# A lower bound from separate bonds, with squares for the couplings between them: one C–C σ bond and one C–S π bond of thioketene

Thioketene (C₂H₂S, SMILES C=C=S, with its heavy atoms numbered from the left). Bond lengths in Å: C1–C2 1.29; C2–S 1.56. We keep 4 electrons in 4 atom-centred combinations of RHF/cc-pVDZ orbitals, and freeze the other 26. They are 1 = sp(C1→C2), 2 = sp(C2→C1), 3 = p(C2), 4 = p(S). Only the Coulomb integrals (pp|qq) and the larger exchange integrals (pq|pq) are kept, and the mean field of the others is included in h.

H = Σ h_pq E_pq + ½ Σ (pq|rs) (E_pq E_rs − δ_qr E_ps), where E_pq = a†_p↑ a_q↑ + a†_p↓ a_q↓. It is defined by these rounded integrals, in millihartree, with h_pq = h_qp and (pq|rs) = (qp|rs) = (rs|pq). Any others are zero.
h11 = −1523, h22 = −1827, h33 = −1652, h44 = −1233, h12 = −673, h34 = −144
(11|11) = 845, (11|22) = 573, (11|33) = 420, (11|44) = 207, (22|22) = 872, (22|33) = 634, (22|44) = 267, (33|33) = 620, (33|44) = 301, (44|44) = 481
(23|23) = 82

Proved bounds are rounded outwards, the gaps between them come from the printed numbers, and a number after “at most” is rounded up. Means, estimates and other approximate numbers below are rounded one at a time, so a list of them can miss its exact total in the last digit, and one that shows as zero may just be small. The bounds and gains that are used to compare choices come from unrounded coefficients, so a proof with rounded ones can differ from them. Choices that are combined are tuned again together, so their gains do not simply add.

The aim is to bound the lowest energy E of 4 electrons from below, while solving nothing larger than two orbitals. Write E12 for E_pq with p = 1 and q = 2, n1 = E11, T12 = E12 + E21, d1 = n1 (n1 − 1)/2 for double occupation, and |X|² = X†X.

An exchange integral K = (pq|pq) contributes −½ K n_p n_q − 2K S_p·S_q + K P_pq to H, where S_p is the spin in orbital p and P_pq = (E_pq² + E_qp²)/2 moves a pair. Between fragments, count its first term as part of the Coulomb repulsion.

## Choosing the fragments

Keep together pairs of orbitals that form bonds in the Hartree–Fock state, and give each fragment the number of electrons that it has there, rounded:
A: orbitals 1 and 2, joined by h12 = −673, with two electrons
B: orbitals 3 and 4, joined by h34 = −144, with two electrons
Solving each bond in the mean field of the rest gives occupations near m = (0.9, 1.1, 0.7, 1.3). The potential that these put on each orbital from the other fragments is (563.1, 762.2, 1030.3, 480). Measure each fragment's excess of electrons Q, and each bond's dipole D, from them:
QA = n1 + n2 − 2, QB = n3 + n4 − 2
DA = (n1 − n2)/2 + 0.1, DB = (n3 − n4)/2 + 0.3

Then, with the mean field's double counting as the constant,
H = −1345.21 + HA + HB + W − 164 S2·S3 + 82 P23
HA = −959.9 n1 − 1064.8 n2 + 845 d1 + 872 d2 + 573 n1 n2 − 673 T12
HB = −621.7 n3 − 753 n4 + 620 d3 + 481 d4 + 301 n3 n4 − 144 T34
W = 371.75 QA QB + 269.5 QA DB − 116.5 QB DA − 113 DA DB

## A trial state

Each bond's lowest singlet comes from a 3 × 3 matrix. With the electrons created in the order of their orbitals, up before down, the fragments' states are close to
φA = 42|20⟩ + 50|↑↓⟩ − 50|↓↑⟩ + 48|02⟩, with ⟨HA⟩ ≈ −2665.0 and ⟨DA²⟩ ≈ 0.45
φB = 20|20⟩ + 47|↑↓⟩ − 47|↓↑⟩ + 50|02⟩, with ⟨HB⟩ ≈ −1291.4 and ⟨DB²⟩ ≈ 0.31
From the unrounded means, their product Φ has an energy of about −5301.6. Mixing in a little of what the couplings do to it, in amounts that are tuned numerically with the whole of H, gives
ψ = (1 + 0.06 DA DB) Φ
and summing exactly over its determinants shows that E ≤ −5302.5.

## A first bound

Each P_pq − 2 S_p·S_q is at least −1, as its two parts act on different occupations, so the exchange contributes at least −82. W has only cross terms, and since 2xy ≥ −x² − y², it becomes a sum of squares once enough of each Q² and D² is added. What is added is subtracted from that fragment's Hamiltonian. The amounts are tuned numerically. A Q² costs nothing so long as the fragment still prefers its own number of electrons, but a D² costs its mean value, so the tuning keeps those small.

Completing squares exactly, with the last Q eliminated, confirms that
W + 635 QA² + 252 QB² + 72 DA² + 116 DB² ≥ 0.
Subtract from each fragment's Hamiltonian all the terms that were added for it to complete squares, and also μQ, with μ = −72, which changes nothing as the Q add up to zero. Its lowest levels with each number of electrons, rounded down, are then these.

| fragment | 0 | 1 | 2 | 3 | 4 |
| --- | --- | --- | --- | --- | --- |
| A | −2684.8 | −2412.6 | −2697.8 | −2288.1 | −2437.2 |
| B | −1162.5 | −1198.1 | −1331.4 | −1304.6 | −1318.9 |

Adding the lowest of each gives E ≥ −1345.21 − 82 − 2697.8 − 1331.4 = −5456.41.

The lower bound is at most 154.0 below the upper bound. Evaluating each nonnegative part in ψ shows where that slack lies.

| part | slack |
| --- | --- |
| the bound on the exchange | 82.0 |
| the quadratic form | 66.7 |
| fragment A, above its lowest level | 1.4 |
| fragment B, above its lowest level | 3.7 |
| rounding of the total and of the rows above | 0.2 |

## What to improve

The couplings lower the energy from Φ to ψ by only about 0.9, as they act at second order, while this bound pays for them at first order. The cure is to use squares whose large part gives zero on Φ.

With the best coefficients, better squares would gain this much (computed, not proved).

| better squares for | gain |
| --- | --- |
| the exchange | 64.8 |
| the dipoles | 65.0 |

Treat the exchange and the dipoles. Together they could gain about 140.3.

Besides rounding, two things can make a proof fall short: its tuning leaves safety margins, and it doesn't split a coupling between two fragments if either unrounded part would be under a fifth of it.

## Squares for the exchange

The spin S_p of one orbital in a bond turns the bond's singlet into its triplet. So does the anti-Hermitian spin current S_pq − S_qp, where S_pq = ½ a_p† σ a_q with σ the Pauli matrices. A combination Y of the two annihilates the singlet if, apart from its sign, the current's coefficient is the covalent amplitude divided by the sum of the ionic ones. Rounding that gives
Y2 = S2 + 0.56(S12 − S21)

For a spin S_r in another fragment, summing over components, |α Y_p + ½ τ S_r|²/α = τ S_p·S_r + α |Y_p|² + (τ²/4α) S_r², and α can grow until an excited level of p's fragment comes down to its ground state. With tuned values, and rounding up,
−164 S2·S3 + 1064|Y2|² + 6.4 S3² ≥ 0

Removing a pair from orbital p, with b_p = a_p↓ a_p↑, either starts from Q > 0 in its fragment or ends at Q < −1. With brackets for the projectors on these, and e_p = 1 − n_p + d_p for an empty orbital, the squares |α b_p [Q > 0] + τ b_q|²/α + |α′ b_p† [Q < −1] + τ b_q†|²/α′ give, after rounding up,
82 P23 + 869 d2 [QA > 0] + 7.8 d3 + 1031 e2 [QA < −1] + 6.6 e3 ≥ 0

## Squares for the dispersion

Give half of each product of two dipoles to each of its bonds. The terms of W with a dipole are then Σ D V, where the fields are
VA = −116.5 QB − 56.5 DB
VB = 269.5 QA − 56.5 DA
D doesn't vanish on a bond's state φ, but the anti-Hermitian current E_pq − E_qp excites φ in nearly the same way. So R = D + y (E_pq − E_qp) nearly annihilates it, when y minimizes the length of Rφ:
RA = DA − 0.45(E12 − E21), with ⟨|RA|²⟩ ≈ 0.002 in φA
RB = DB − 0.34(E34 − E43), with ⟨|RB|²⟩ ≈ 0.010 in φB
The current drops out of the cross term of the square w |R + V/2w|² = w |R|² + D V + V²/4w, because it commutes with V. That replaces D V by −V²/4w, a polarization energy, and subtracts w |R|² from the bond's Hamiltonian. So w can grow until that brings one of the bond's other levels down to φ. Tuning all the coefficients together gives w = 274 for A and w = 223 for B. What is left of W is its terms with two Q, which we call W′.

## The improved bound

Completing squares exactly, with the last Q eliminated, confirms that
W′ − VA²/1096 − VB²/892 + 373 QA² + 236 QB² + 7 DA² + 5 DB² ≥ 0.
Subtract from each fragment's Hamiltonian all the terms that were added for it to complete squares, and also μQ, with μ = −66, which changes nothing as the Q add up to zero. Its lowest levels with each number of electrons, rounded down, are then these.

| fragment | 0 | 1 | 2 | 3 | 4 |
| --- | --- | --- | --- | --- | --- |
| A | −2657.9 | −2664.9 | −2669.3 | −2664.7 | −2272.3 |
| B | −1103.2 | −1166.6 | −1301.4 | −1283.6 | −1284.8 |

Adding the lowest of each gives E ≥ −1345.21 − 2669.3 − 1301.4 = −5315.91.

The lower bound is at most 13.5 below the upper bound. Evaluating each nonnegative part in ψ shows where that slack lies.

| part | slack |
| --- | --- |
| the squares for S2·S3 | 2.9 |
| the squares for P23 | 2.7 |
| the square with RA | 0.7 |
| the square with RB | 3.0 |
| the quadratic form | 2.2 |
| fragment A, above its lowest level | 1.2 |
| fragment B, above its lowest level | 0.6 |
| rounding of the total and of the rows above | 0.2 |

## Result

So, rounding outwards, −5316.0 ≤ E ≤ −5302.5 is proved for this Hamiltonian. The window is 13.5 millihartree wide. Diagonalizing in floating point gives E ≈ −5304.1, which isn't part of the proof.

# The same method for one C–C σ bond and one C–S π bond of thioketene with its C1–C2 bond stretched to 1.70 Å

Thioketene (C₂H₂S, SMILES C=C=S, with its heavy atoms numbered from the left), with its C1–C2 bond stretched from 1.29 to 1.70 Å. Bond lengths in Å: C2–S 1.56. We keep 4 electrons in 4 atom-centred combinations of RHF/cc-pVDZ orbitals, and freeze the other 26. They are 1 = sp(C1→C2), 2 = sp(C2→C1), 3 = p(C2), 4 = p(S). Only the Coulomb integrals (pp|qq) and the larger exchange integrals (pq|pq) are kept, and the mean field of the others is included in h.

H = Σ h_pq E_pq + ½ Σ (pq|rs) (E_pq E_rs − δ_qr E_ps), where E_pq = a†_p↑ a_q↑ + a†_p↓ a_q↓. It is defined by these rounded integrals, in millihartree, with h_pq = h_qp and (pq|rs) = (qp|rs) = (rs|pq). Any others are zero.
h11 = −1334, h22 = −1847, h33 = −1639, h44 = −1255, h12 = −339, h34 = −126
(11|11) = 750, (11|22) = 455, (11|33) = 340, (11|44) = 179, (22|22) = 785, (22|33) = 600, (22|44) = 259, (33|33) = 624, (33|44) = 301, (44|44) = 487
(23|23) = 78

The aim is to bound the lowest energy E of 4 electrons from below, while solving nothing larger than two orbitals.

## Choosing the fragments

Keep together pairs of orbitals that form bonds in the Hartree–Fock state, and give each fragment the number of electrons that it has there, rounded:
A: orbitals 1 and 2, joined by h12 = −339, with two electrons
B: orbitals 3 and 4, joined by h34 = −126, with two electrons
Solving each bond in the mean field of the rest gives occupations near m = (0.8, 1.2, 0.7, 1.3). The potential that these put on each orbital from the other fragments is (470.7, 729.4, 945.2, 454). Measure each fragment's excess of electrons Q, and each bond's dipole D, from them:
QA = n1 + n2 − 2, QB = n3 + n4 − 2
DA = (n1 − n2)/2 + 0.2, DB = (n3 − n4)/2 + 0.3

Then, with the mean field's double counting as the constant,
H = −1251.84 + HA + HB + W − 156 S2·S3 + 78 P23
HA = −863.3 n1 − 1117.6 n2 + 750 d1 + 785 d2 + 455 n1 n2 − 339 T12
HB = −693.8 n3 − 801 n4 + 624 d3 + 487 d4 + 301 n3 n4 − 126 T34
W = 334.75 QA QB + 231.5 QA DB − 150.5 QB DA − 141 DA DB

## A trial state

Each bond's lowest singlet comes from a 3 × 3 matrix. With the electrons created in the order of their orbitals, up before down, the fragments' states are close to
φA = 29|20⟩ + 48|↑↓⟩ − 48|↓↑⟩ + 50|02⟩, with ⟨HA⟩ ≈ −2090.8 and ⟨DA²⟩ ≈ 0.38
φB = 21|20⟩ + 50|↑↓⟩ − 50|↓↑⟩ + 50|02⟩, with ⟨HB⟩ ≈ −1370.4 and ⟨DB²⟩ ≈ 0.30
From the unrounded means, their product Φ has an energy of about −4713.0. Mixing in a little of what the couplings do to it, in amounts that are tuned numerically with the whole of H, gives
ψ = (1 + 0.1 DA DB) Φ
and summing exactly over its determinants shows that E ≤ −4714.8.

## A first bound

Each P_pq − 2 S_p·S_q is at least −1, as its two parts act on different occupations, so the exchange contributes at least −78.

Completing squares exactly, with the last Q eliminated, confirms that
W + 448 QA² + 259 QB² + 106 DA² + 134 DB² ≥ 0.
Subtract from each fragment's Hamiltonian all the terms that were added for it to complete squares, and also μQ, with μ = −161, which changes nothing as the Q add up to zero. Its lowest levels with each number of electrons, rounded down, are then these.

| fragment | 0 | 1 | 2 | 3 | 4 |
| --- | --- | --- | --- | --- | --- |
| A | −2118.3 | −1985.4 | −2133.0 | −1962.0 | −2081.1 |
| B | −1370.1 | −1339.7 | −1415.7 | −1378.6 | −1400.7 |

Adding the lowest of each gives E ≥ −1251.84 − 78 − 2133 − 1415.7 = −4878.54.

The lower bound is at most 163.8 below the upper bound.

| part | slack |
| --- | --- |
| the bound on the exchange | 78.0 |
| the quadratic form | 77.8 |
| fragment A, above its lowest level | 3.1 |
| fragment B, above its lowest level | 4.8 |
| rounding of the total and of the rows above | 0.1 |

## What to improve

The couplings lower the energy from Φ to ψ by only about 1.8, as they act at second order, while this bound pays for them at first order.

With the best coefficients, better squares would gain this much (computed, not proved).

| better squares for | gain |
| --- | --- |
| the exchange | 51.3 |
| the dipoles | 77.4 |

Treat the exchange and the dipoles. Together they could gain about 142.7.

## Squares for the exchange

The spin S_p of one orbital in a bond turns the bond's singlet into its triplet. So does the anti-Hermitian spin current S_pq − S_qp, where S_pq = ½ a_p† σ a_q with σ the Pauli matrices. A combination Y of the two annihilates the singlet if, apart from its sign, the current's coefficient is the covalent amplitude divided by the sum of the ionic ones. Rounding that gives
Y2 = S2 + 0.61(S12 − S21)

With tuned values, and rounding up,
−156 S2·S3 + 446|Y2|² + 13.7 S3² ≥ 0

Removing a pair from orbital p, with b_p = a_p↓ a_p↑, either starts from Q > 0 in its fragment or ends at Q < −1. With brackets for the projectors on these, and e_p = 1 − n_p + d_p for an empty orbital, the squares |α b_p [Q > 0] + τ b_q|²/α + |α′ b_p† [Q < −1] + τ b_q†|²/α′ give
78 P23 + 383 d2 [QA > 0] + 15.9 d3 + 606 e2 [QA < −1] + 10.1 e3 ≥ 0

## Squares for the dispersion

The terms of W with a dipole are then Σ D V, where the fields are
VA = −150.5 QB − 70.5 DB
VB = 231.5 QA − 70.5 DA
D doesn't vanish on a bond's state φ, but the anti-Hermitian current E_pq − E_qp excites φ in nearly the same way. So R = D + y (E_pq − E_qp) nearly annihilates it, when y minimizes the length of Rφ:
RA = DA − 0.39(E12 − E21), with ⟨|RA|²⟩ ≈ 0.002 in φA
RB = DB − 0.33(E34 − E43), with ⟨|RB|²⟩ ≈ 0.012 in φB
Tuning all the coefficients together gives w = 244 for A and w = 236 for B.

## The improved bound

Completing squares exactly, with the last Q eliminated, confirms that
W′ − VA²/976 − VB²/944 + 281 QA² + 250 QB² + 10 DA² + 9 DB² ≥ 0.
Subtract from each fragment's Hamiltonian all the terms that were added for it to complete squares, and also μQ, with μ = −170, which changes nothing as the Q add up to zero. Its lowest levels with each number of electrons, rounded down, are then these.

| fragment | 0 | 1 | 2 | 3 | 4 |
| --- | --- | --- | --- | --- | --- |
| A | −2080.2 | −2090.8 | −2096.3 | −2091.0 | −1784.0 |
| B | −1372.2 | −1338.7 | −1387.6 | −1353.3 | −1372.6 |

Adding the lowest of each gives E ≥ −1251.84 − 2096.3 − 1387.6 = −4735.74.

The lower bound is at most 21.0 below the upper bound.

| part | slack |
| --- | --- |
| the squares for S2·S3 | 6.5 |
| the squares for P23 | 4.1 |
| the square with RA | 0.9 |
| the square with RB | 3.6 |
| the quadratic form | 3.0 |
| fragment A, above its lowest level | 1.7 |
| fragment B, above its lowest level | 1.2 |

## Result

So, rounding outwards, −4735.8 ≤ E ≤ −4714.8 is proved for this Hamiltonian. The window is 21.0 millihartree wide. Diagonalizing in floating point gives E ≈ −4717.6, which isn't part of the proof.

# The same method for one C–N π bond and one N–H σ bond of the methaniminium ion with its N–H6 bond stretched to 1.55 Å

The methaniminium ion (CH₄N⁺, SMILES C=[NH2+]), with its N–H6 bond stretched from 1.02 to 1.55 Å. Bond lengths in Å: C–N 1.26. We keep 4 electrons in 4 atom-centred combinations of RHF/6-31G* orbitals, and freeze the other 12. They are 1 = sp(N→H6), 2 = s(H6), 3 = p(C), 4 = p(N). Only the Coulomb integrals (pp|qq) and the larger exchange integrals (pq|pq) are kept, and the mean field of the others is included in h.

H = Σ h_pq E_pq + ½ Σ (pq|rs) (E_pq E_rs − δ_qr E_ps), where E_pq = a†_p↑ a_q↑ + a†_p↓ a_q↓. It is defined by these rounded integrals, in units of 5 millihartree, with h_pq = h_qp and (pq|rs) = (qp|rs) = (rs|pq). Any others are zero.
h11 = −515, h22 = −335, h33 = −310, h44 = −469, h12 = −40, h34 = −31
(11|11) = 167, (11|22) = 80, (11|33) = 66, (11|44) = 133, (22|22) = 141, (22|33) = 42, (22|44) = 64, (33|33) = 125, (33|44) = 72, (44|44) = 145
(14|14) = 13

The aim is to bound the lowest energy E of 4 electrons from below, while solving nothing larger than two orbitals.

## Choosing the fragments

Keep together pairs of orbitals that form bonds in the Hartree–Fock state, and give each fragment the number of electrons that it has there, rounded:
A: orbitals 1 and 2, joined by h12 = −40, with two electrons
B: orbitals 3 and 4, joined by h34 = −31, with two electrons
Solving each bond in the mean field of the rest gives occupations near m = (1.3, 0.7, 0.7, 1.3). The potential that these put on each orbital from the other fragments is (210.65, 112.6, 115.2, 209.25). Measure each fragment's excess of electrons Q, and each bond's dipole D, from them:
QA = n1 + n2 − 2, QB = n3 + n4 − 2
DA = (n1 − n2)/2 − 0.3, DB = (n3 − n4)/2 + 0.3

Then, with the mean field's double counting as the constant,
H = −352.665 + HA + HB + W − 26 S1·S4 + 13 P14
HA = −304.35 n1 − 222.4 n2 + 167 d1 + 141 d2 + 80 n1 n2 − 40 T12
HB = −194.8 n3 − 259.75 n4 + 125 d3 + 145 d4 + 72 n3 n4 − 31 T34
W = 74.625 QA QB − 41.25 QA DB + 43.25 QB DA − 38.5 DA DB

## A trial state

Each bond's lowest singlet comes from a 3 × 3 matrix. With the electrons created in the order of their orbitals, up before down, the fragments' states are close to
φA = 50|20⟩ + 43|↑↓⟩ − 43|↓↑⟩ + 17|02⟩, with ⟨HA⟩ ≈ −509.49 and ⟨DA²⟩ ≈ 0.32
φB = 17|20⟩ + 45|↑↓⟩ − 45|↓↑⟩ + 50|02⟩, with ⟨HB⟩ ≈ −429.29 and ⟨DB²⟩ ≈ 0.30
From the unrounded means, their product Φ has an energy of about −1291.41. Mixing in a little of what the couplings do to it, in amounts that are tuned numerically with the whole of H, gives
ψ = (1 + 0.16 DA DB) Φ
and summing exactly over its determinants shows that E ≤ −1292.08.

## A first bound

Each P_pq − 2 S_p·S_q is at least −1, as its two parts act on different occupations, so the exchange contributes at least −13.

Completing squares exactly, with the last Q eliminated, confirms that
W + 70.5 QA² + 60.7 QB² + 35.6 DA² + 34.6 DB² ≥ 0.
Subtract from each fragment's Hamiltonian all the terms that were added for it to complete squares, and also μQ, with μ = −96, which changes nothing as the Q add up to zero. Its lowest levels with each number of electrons, rounded down, are then these.

| fragment | 0 | 1 | 2 | 3 | 4 |
| --- | --- | --- | --- | --- | --- |
| A | −477.21 | −492.16 | −521.55 | −506.31 | −518.71 |
| B | −437.92 | −433.81 | −440.88 | −412.57 | −405.02 |

Adding the lowest of each gives E ≥ −352.665 − 13 − 521.55 − 440.88 = −1328.095.

The lower bound is at most 36.02 below the upper bound.

| part | slack |
| --- | --- |
| the bound on the exchange | 13.00 |
| the quadratic form | 20.66 |
| fragment A, above its lowest level | 1.07 |
| fragment B, above its lowest level | 1.27 |
| rounding of the total and of the rows above | 0.02 |

## What to improve

The couplings lower the energy from Φ to ψ by only about 0.67, as they act at second order, while this bound pays for them at first order.

With the best coefficients, better squares would gain this much (computed, not proved).

| better squares for | gain |
| --- | --- |
| the exchange | 7.92 |
| the dipoles | 19.28 |

Treat the exchange and the dipoles. Together they could gain about 29.06.

## Squares for the exchange

The spin S_p of one orbital in a bond turns the bond's singlet into its triplet. So does the anti-Hermitian spin current S_pq − S_qp, where S_pq = ½ a_p† σ a_q with σ the Pauli matrices. A combination Y of the two annihilates the singlet if, apart from its sign, the current's coefficient is the covalent amplitude divided by the sum of the ionic ones. Rounding that gives
Y1 = S1 − 0.64(S12 − S21)
Y4 = S4 + 0.67(S34 − S43)

With tuned values, and rounding up,
−18 S1·S4 + 35|Y1|² + 2.32 S4² ≥ 0
−8 S1·S4 + 13|Y4|² + 1.24 S1² ≥ 0

Removing a pair from orbital p, with b_p = a_p↓ a_p↑, either starts from Q > 0 in its fragment or ends at Q < −1. With brackets for the projectors on these, and e_p = 1 − n_p + d_p for an empty orbital, the squares |α b_p [Q > 0] + τ b_q|²/α + |α′ b_p† [Q < −1] + τ b_q†|²/α′ give
5 P14 + 20 d1 [QA > 0] + 1.25 d4 + 53 e1 [QA < −1] + 0.48 e4 ≥ 0
8 P14 + 41 d4 [QB > 0] + 1.57 d1 + 30 e4 [QB < −1] + 2.14 e1 ≥ 0

## Squares for the dispersion

The terms of W with a dipole are then Σ D V, where the fields are
VA = 43.25 QB − 19.25 DB
VB = −41.25 QA − 19.25 DA
D doesn't vanish on a bond's state φ, but the anti-Hermitian current E_pq − E_qp excites φ in nearly the same way. So R = D + y (E_pq − E_qp) nearly annihilates it, when y minimizes the length of Rφ:
RA = DA − 0.34(E12 − E21), with ⟨|RA|²⟩ ≈ 0.014 in φA
RB = DB − 0.33(E34 − E43), with ⟨|RB|²⟩ ≈ 0.015 in φB
Tuning all the coefficients together gives w = 47.7 for A and w = 46.8 for B.

## The improved bound

Completing squares exactly, with the last Q eliminated, confirms that
W′ − VA²/190.8 − VB²/187.2 + 63.4 QA² + 49.7 QB² + 3.9 DA² + 4 DB² ≥ 0.
Subtract from each fragment's Hamiltonian all the terms that were added for it to complete squares, and also μQ, with μ = −98, which changes nothing as the Q add up to zero. Its lowest levels with each number of electrons, rounded down, are then these.

| fragment | 0 | 1 | 2 | 3 | 4 |
| --- | --- | --- | --- | --- | --- |
| A | −509.39 | −511.90 | −513.11 | −511.66 | −509.32 |
| B | −429.86 | −432.18 | −433.11 | −432.49 | −400.73 |

Adding the lowest of each gives E ≥ −352.665 − 513.11 − 433.11 = −1298.885.

The lower bound is at most 6.81 below the upper bound.

| part | slack |
| --- | --- |
| the squares for S1·S4 | 1.60 |
| the squares for P14 | 1.17 |
| the square with RA | 0.81 |
| the square with RB | 0.86 |
| the quadratic form | 1.23 |
| fragment A, above its lowest level | 0.61 |
| fragment B, above its lowest level | 0.51 |
| rounding of the total and of the rows above | 0.02 |

## Result

So, rounding outwards, −1298.89 ≤ E ≤ −1292.08 is proved for this Hamiltonian. The window is 6.81 wide (about 34 millihartree). Diagonalizing in floating point gives E ≈ −1292.47, which isn't part of the proof.